LiHe⁴⁺ at a bond length of 2, lowest π state: bounding the mean distance from the nucleus of charge 2 from both sides by a moment bootstrap

An electron moves around two fixed nuclei on the z axis: A, of charge 3, at z = −1, and B, of charge 2, at z = 1. Its distances are a from A and b from B. E is the lowest level with angular momentum 1 about the z axis. In atomic units, without the constant Coulomb energy between A and B,
  H = −∇²/2 + V, with V = −3/a − 2/b.
Take it as known from a trial state that E ≤ −2.0682. The trial state's other means are not bounds, however. The task is to bound the mean distance from the nucleus of charge 2 in the exact state, without a basis set.

Use the prolate spheroidal coordinates λ = (a + b)/2 and μ = (a − b)/2, and let p = λ² − μ², so that λ ≥ 1, −1 ≤ μ ≤ 1 and V = μ/p − 5λ/p. The lowest state is unique and has no nodes beyond those that its symmetry forces, so it is χ times a function of λ and μ, where χ = x + iy. As ∇²χ = 0, ∇²(χf) = χΔf, where Δf = ∇²f + 2∇χ·∇f/χ. Then
  |∇λ|² = (λ² − 1)/p, |∇μ|² = (1 − μ²)/p, ∇λ·∇μ = 0, Δλ = 4λ/p, Δμ = −4μ/p.
The quantity to bound is the mean of O = λ − μ. In the trial state, which comes from a large variational calculation, this mean is about 2.11 (computed).

Let ψ be the lowest state, ⟨X⟩ the mean of X with weight |ψ|², and g = ∇ ln(ψ/χ). For any function f, ⟨f(H − E)⟩ = 0, which after integrating by parts reads
  ⟨f|g|²/2 + f(V − E) − Δf/4⟩ = 0.
For any vector field Y, integrating by parts gives
  ⟨Y·g + div Y/2⟩ = 0,
where div includes the weight |χ|², so that div(h∇v) = ∇h·∇v + hΔv. Here Y and ∇f must stay bounded near the charges, have no jumps, and grow at most like a power, so that no boundary term is left. The bootstrap keeps a few of these identities, forgets that they come from a wave function, and allows any probability distribution of the configuration and of g that satisfies them. The bound is the most extreme mean of any allowed distribution. An identity that this distribution already satisfies can't improve it alone. One that it violates may not either, if other distributions tie with it. To prove a bound, add the identities with multipliers, so that f and Y become sums. Completing the square in g gives
  ⟨f(V − E) − Δf/4 + div Y/2 − |Y|²/(2f)⟩ ≤ 0, provided that f ≥ 0.
As f ≥ 0, this stays true with E raised to −2.0682. Call the function in these brackets U. Then if O + U ≥ C everywhere, ⟨O⟩ ≥ C, and if O − U ≤ C everywhere, ⟨O⟩ ≤ C. “Proved” means that this was verified rigorously for all configurations by Bernstein subdivision. Proved bounds are rounded outwards. Limits are for ε → 0⁺, and a vanishing probability can still add to a mean that is large there. The distributions are rounded, so they meet even the kept identities only to within about 3% of their terms.

Each round scans a list of 27 simple identities for single additions, taking each f with its matching Y. It also looks for groups, by adding all the identities up to some degree and, if they gain, dropping the least useful in turn. It sets aside additions that gain too little, are numerically doubtful, or would bring more than 6 new identities or 14 in all. Of the rest it keeps the one with the largest estimate of ln(old gap/new gap)/(n + 1), even if another has a better bound. Here n is the number of identities added, and the gap is to the trial state's mean of O. Any other additions shown are picked afterwards, and only if their bounds are worse and don't nearly tie. The tests on the distributions also come afterwards, and play no part in the choice.

First the lower bound. Start with (1) and (2):
  (1) f = 1: ⟨|g|²⟩/2 + ⟨μ/p⟩ − 5⟨λ/p⟩ − E = 0.
  (2) Y = ∇λ: ⟨∇λ·g⟩ + 2⟨λ/p⟩ = 0.
With f = 0.16 and Y = 0.5∇λ, ⟨O⟩ ≥ 0.4 is proved.
The allowed distribution with the smallest ⟨O⟩ is about this one (computed), which no wave function has:
  probability 1 at λ = 1.41, μ = 1 (on the axis, 0.41 from B), with g = −3.13∇λ
  probability 0.15ε at λ = 1, μ = ε − 1 (at A), with g = −3.13∇λ

Round 1. Some of the candidate identities, tested on this distribution with E = −2.0682:
  (3) f = μ: ⟨μ|g|²⟩/2 + ⟨μ/p⟩ − 5⟨λμ/p⟩ + ⟨μ²/p⟩ − E⟨μ⟩ = 0.
    Here the left side is 4.90 + 0.94 − 6.76 + 1.09 + 2.07 ≈ 2.24.
  (4) Y = μ∇λ: ⟨μ∇λ·g⟩ + 2⟨λμ/p⟩ = 0.
    Here the left side is −3.13 + 2.70 ≈ −0.43.
  (5) f = λ: ⟨λ|g|²⟩/2 − ⟨λ/p⟩ − 5⟨λ²/p⟩ + ⟨λμ/p⟩ − E⟨λ⟩ = 0.
    Here the left side is 6.9 − 1.5 − 10.4 + 1.4 + 2.9 ≈ −0.7.
  (6) Y = λ∇λ: ⟨λ∇λ·g⟩ + 5⟨λ²/p⟩/2 − ⟨1/p⟩/2 = 0.
    Here the left side is −4.41 + 5.22 − 0.54 ≈ 0.27.
  (7) Y = ∇μ: ⟨∇μ·g⟩ − 2⟨μ/p⟩ = 0.
    Here the left side is 0 − 1.87 ≈ −1.87.
  (8) Y = μ∇μ: ⟨μ∇μ·g⟩ + ⟨1/p⟩/2 − 5⟨μ²/p⟩/2 = 0.
    Here the left side is 0 + 0.54 − 2.72 ≈ −2.18.
Adding identities to those kept so far would give (computed):
  (3) and (4): ⟨O⟩ ≥ 0.59
  (5) and (6): ⟨O⟩ ≥ 0.45
  (7): ⟨O⟩ ≥ 0.51
  (8): ⟨O⟩ ≥ 1.59
Keep (8). With f = 2.43 and Y = 5∇λ − 2.6μ∇μ, ⟨O⟩ ≥ 1.59 is proved.
The allowed distribution with the smallest ⟨O⟩ is about this one (computed), which no wave function has:
  probability 0.64 at λ = 1.85, μ = 0.45 (1.4 from B), with g = −2.06∇λ + 0.48∇μ
  probability 0.36 at λ = 1.35, μ = −0.6 (0.75 from A), with g = −2.06∇λ − 0.642∇μ

Round 2. Some of the candidate identities, tested on this distribution with E = −2.0682:
  (7) as above.
    Here the left side is −0.025 + 0.117 ≈ 0.092.
  (5) as above.
    Here the left side is 2.55 − 0.70 − 5.64 − 0.03 + 3.45 ≈ −0.37.
  (6) as above.
    Here the left side is −2.40 + 2.82 − 0.22 ≈ 0.20.
  (3) as above.
    Here the left side is 0.191 − 0.058 + 0.170 + 0.129 + 0.149 ≈ 0.581.
  (9) Y = λ∇μ: ⟨λ∇μ·g⟩ − 2⟨λμ/p⟩ = 0.
    Here the left side is 0.0042 + 0.0678 ≈ 0.0720.
  (10) Y = μ²∇λ: ⟨μ²∇λ·g⟩ + 2⟨λμ²/p⟩ = 0.
    Here the left side is −0.351 + 0.388 ≈ 0.037.
Adding identities to those kept so far would give (computed):
  (7): ⟨O⟩ ≥ 1.62
  (9): no gain (meaning under about 1% of what is left to gain)
  (10): no gain
  (3), (5), (6) and (7): ⟨O⟩ ≥ 1.84
Keep (3), (5), (6) and (7). Leaving one of them out would give, for example (computed):
  (5), (6) and (7) alone: ⟨O⟩ ≥ 1.65
  (3), (5) and (7) alone: ⟨O⟩ ≥ 1.71
With f = 2.17 + 0.31λ + 0.3μ and Y = (3.9 + λ)∇λ + (0.5 − 2.2μ)∇μ, ⟨O⟩ ≥ 1.83 is proved.

Round 3. Some of the candidate identities:
  (11) f = λ²: ⟨λ²|g|²⟩/2 + ⟨1/p⟩/2 − 5⟨λ²/p⟩/2 − 5⟨λ³/p⟩ + ⟨λ²μ/p⟩ − E⟨λ²⟩ = 0.
  (12) Y = λ²∇λ: ⟨λ²∇λ·g⟩ + 3⟨λ³/p⟩ − ⟨λ/p⟩ = 0.
Adding identities to those kept so far would give (computed):
  (11) and (12): ⟨O⟩ ≥ 1.931
  (9): ⟨O⟩ ≥ 1.845
  (4): ⟨O⟩ ≥ 1.842
  (10): ⟨O⟩ ≥ 1.848
Keep (11) and (12). With f = 5.177 − 1.06λ + 0.43μ + 0.07λ² and Y = (8 − 0.7λ − 0.04λ²)∇λ + (1.1 − 3μ)∇μ, ⟨O⟩ ≥ 1.926 is proved.
The allowed distribution with the smallest ⟨O⟩ is about this one (computed), which no wave function has:
  probability 0.43 at λ = 1.34, μ = −0.48 (0.86 from A), with g = −1.9∇λ − 0.691∇μ
  probability 0.31 at λ = 1.81, μ = 0.67 (1.1 from B), with g = −1.75∇λ + 0.24∇μ
  probability 0.26 at λ = 2.51, μ = −0.54 (2.0 from A), with g = −2.2∇λ − 0.998∇μ

Round 4. Some of the candidate identities, tested on this distribution with E = −2.0682:
  (4) as above.
    Here the left side is 0.179 − 0.205 ≈ −0.026.
  (13) f = μ²: ⟨μ²|g|²⟩/2 − ⟨1/p⟩/2 + 5⟨μ²/p⟩/2 − 5⟨λμ²/p⟩ + ⟨μ³/p⟩ − E⟨μ²⟩ = 0.
    Here the left side is 0.44 − 0.21 + 0.31 − 1.03 − 0.004 + 0.65 ≈ 0.16.
  (10) as above.
    Here the left side is −0.439 + 0.411 ≈ −0.028.
  (9) as above.
    Here the left side is −0.246 + 0.205 ≈ −0.041.
  (14) Y = μ²∇μ: ⟨μ²∇μ·g⟩ + ⟨μ/p⟩ − 3⟨μ³/p⟩ = 0.
    Here the left side is −0.0361 − 0.0818 + 0.0127 ≈ −0.1052.
Adding identities to those kept so far would give (computed):
  (4): ⟨O⟩ ≥ 1.944
  (10) and (13): ⟨O⟩ ≥ 1.970
  (9): ⟨O⟩ ≥ 1.970
  (14): ⟨O⟩ ≥ 1.997
Keep (14). With f = 11.997 − 0.8λ + 0.42μ + 0.08λ² and Y = (19.2 + 0.9λ − 0.16λ²)∇λ + (5.8 − 8.8μ − 2μ²)∇μ, ⟨O⟩ ≥ 1.992 is proved.

Now the upper bound. Start with (1) and (2).
No bound is found with these alone, so the search first adds (5) and (8).
With f = 0.4 + 0.5λ and Y = 2∇λ − 3μ∇μ, ⟨O⟩ ≤ 2.92 is proved.
The allowed distribution with the largest ⟨O⟩ is about this one (computed), which no wave function has:
  probability 0.9 at λ = 1.85, μ = −0.63 (1.2 from A), with g = −1.51∇λ − 1.43∇μ
  probability 0.1 at λ = 4, μ = −1 (on the axis, 3.0 from A), with g = −0.833∇λ − 1.25∇μ
  probability 0.17ε at λ = 1/ε + 1, μ = 0 (far away, in the midplane), with g = 0

Round 1. Some of the candidate identities, tested on this distribution with E = −2.0682:
  (3) as above.
    Here the left side is −0.67 − 0.19 + 1.87 + 0.12 − 1.38 ≈ −0.25.
  (4) as above.
    Here the left side is 0.769 − 0.747 ≈ 0.022.
  (6) as above.
    Here the left side is −2.35 + 2.81 − 0.15 ≈ 0.31.
  (7) as above.
    Here the left side is −0.257 + 0.388 ≈ 0.131.
  (9) as above.
    Here the left side is −0.475 + 0.747 ≈ 0.272.
Adding identities to those kept so far would give (computed):
  (7): ⟨O⟩ ≤ 2.70
  (6): ⟨O⟩ ≤ 2.82
  (4): no gain
  (3), (4), (6) and (9): ⟨O⟩ ≤ 2.18
  (9): ⟨O⟩ ≤ 2.63
Keep (3), (4), (6) and (9). Leaving one of them out would give, for example (computed):
  (3), (4) and (6) alone: ⟨O⟩ ≤ 2.63
  (3), (4) and (9) alone: ⟨O⟩ ≤ 2.41
With f = 0.986 + 1.21λ − 1.63μ and Y = (2.43 + 1.9λ − 2.6μ)∇λ + (1.6λ − 3.04μ)∇μ, ⟨O⟩ ≤ 2.183 is proved.
The allowed distribution with the largest ⟨O⟩ is about this one (computed), which no wave function has:
  probability 0.725 at λ = 1.75, μ = −0.6 (1.2 from A), with g = −1.79∇λ − 1.13∇μ
  probability 0.18 at λ = 1.39, μ = 0.33 (1.1 from B), with g = −1.98∇λ − 0.57∇μ
  probability 0.074 at λ = 4, μ = 1 (on the axis, 3.0 from B), with g = −1.77∇λ − 0.801∇μ
  probability 0.021 at λ = 1, μ = 0.47 (between A and B, 0.53 from B), with g = −2.17∇λ − 0.12∇μ
  probability 0.051ε at λ = 1/ε + 1, μ = 1 (far away, on the axis, on the side of B), with g = −1.57∇λ − 1.32∇μ

Round 2. Some of the candidate identities, tested on this distribution with E = −2.0682:
  (11) as above.
    Here the left side tends to +∞.
  (12) as above.
    Here the left side tends to −∞.
  (7) as above.
    Here the left side is −0.247 + 0.222 ≈ −0.025.
Adding identities to those kept so far would give (computed):
  (11) and (12): ⟨O⟩ ≤ 2.160
  (7): ⟨O⟩ ≤ 2.167
Keep (11) and (12). Leaving one of them out would give, for example (computed):
  (11) alone: ⟨O⟩ ≤ 2.169
With f = 2.747 + 0.156λ − 2.02μ + 0.28λ² and Y = (4.9 + 0.4λ − 3.4μ + 0.5λ²)∇λ + (1.8λ − 3.96μ)∇μ, ⟨O⟩ ≤ 2.162 is proved.
The allowed distribution with the largest ⟨O⟩ is about this one (computed), which no wave function has:
  probability 0.821 at λ = 1.79, μ = −0.49 (1.3 from A), with g = −1.81∇λ − 1.05∇μ
  probability 0.086 at λ = 3.35, μ = 1 (on the axis, 2.4 from B), with g = −1.92∇λ − 0.47∇μ
  probability 0.075 at λ = 1.02, μ = 0.5 (0.52 from B), with g = −1.89∇λ + 0.066∇μ
  probability 0.009 at λ = 2.8, μ = −1 (on the axis, 1.8 from A), with g = −1.8∇λ − 1.22∇μ
  probability 0.008 at λ = 1.6, μ = 0.3 (1.3 from B), with g = −1.87∇λ − 0.54∇μ
  probability 0.001 at λ = 1.02, μ = −1 (on the axis, 0.020 from A), with g = −1.77∇λ − 1.11∇μ

Round 3. Some of the candidate identities, tested on this distribution with E = −2.0682:
  (7) as above.
    Here the left side is −0.218 + 0.210 ≈ −0.008.
  (15) Y = λμ∇μ: ⟨λμ∇μ·g⟩ + ⟨λ/p⟩/2 − 5⟨λμ²/p⟩/2 = 0.
    Here the left side is 0.195 + 0.327 − 0.502 ≈ 0.020.
  (16) Y = λμ²∇λ: ⟨λμ²∇λ·g⟩ + 5⟨λ²μ²/p⟩/2 − ⟨μ²/p⟩/2 = 0.
    Here the left side is −1.08 + 0.92 − 0.06 ≈ −0.22.
  (17) Y = λμ∇λ: ⟨λμ∇λ·g⟩ + 5⟨λ²μ/p⟩/2 − ⟨μ/p⟩/2 = 0.
    Here the left side is 0.455 − 0.812 + 0.052 ≈ −0.305.
  (10) as above.
    Here the left side is −0.451 + 0.402 ≈ −0.049.
Adding identities to those kept so far would give (computed):
  (7): ⟨O⟩ ≤ 2.159
  (15): ⟨O⟩ ≤ 2.157
  (16): ⟨O⟩ ≤ 2.146
  (17): ⟨O⟩ ≤ 2.148
  (10): ⟨O⟩ ≤ 2.152
Keep (16). With f = 2.665 − 0.45λ − 1.834μ + 0.53λ² and Y = (4.553 − 0.55λ − 3μ + λ² − 0.12λμ²)∇λ + (1.7λ − 3.542μ)∇μ, ⟨O⟩ ≤ 2.147 is proved.
The allowed distribution with the largest ⟨O⟩ is about this one (computed), which no wave function has:
  probability 0.69 at λ = 1.66, μ = −0.53 (1.1 from A), with g = −1.82∇λ − 1.08∇μ
  probability 0.17 at λ = 2.8, μ = 0.4 (2.4 from B), with g = −1.99∇λ − 0.693∇μ
  probability 0.077 at λ = 1.09, μ = 0.52 (0.57 from B), with g = −1.92∇λ − 0.006∇μ
  probability 0.045 at λ = 2.7, μ = −1 (on the axis, 1.7 from A), with g = −1.82∇λ − 1.14∇μ
  probability 0.018 at λ = 1.57, μ = 0.25 (1.3 from B), with g = −1.92∇λ − 0.636∇μ
  probability 0.03ε at λ = 1, μ = ε − 1 (at A), with g = −1.72∇λ − 1.14∇μ

Round 4. Some of the candidate identities, tested on this distribution with E = −2.0682:
  (17) as above.
    Here the left side is 0.642 − 0.871 + 0.058 ≈ −0.171.
  (7) as above.
    Here the left side is −0.234 + 0.231 ≈ −0.003.
Adding identities to those kept so far would give (computed):
  (17): ⟨O⟩ ≤ 2.139
  (7): ⟨O⟩ ≤ 2.145
Keep (17). With f = 2.106 + 0.307λ − 1.913μ + 0.323λ² and Y = (3.856 + 0.7λ − 3μ + 0.6λ² − 0.08λμ − 0.12λμ²)∇λ + (1.7λ − 3.71μ)∇μ, ⟨O⟩ ≤ 2.141 is proved.

Together, 1.992 ≤ ⟨O⟩ ≤ 2.141.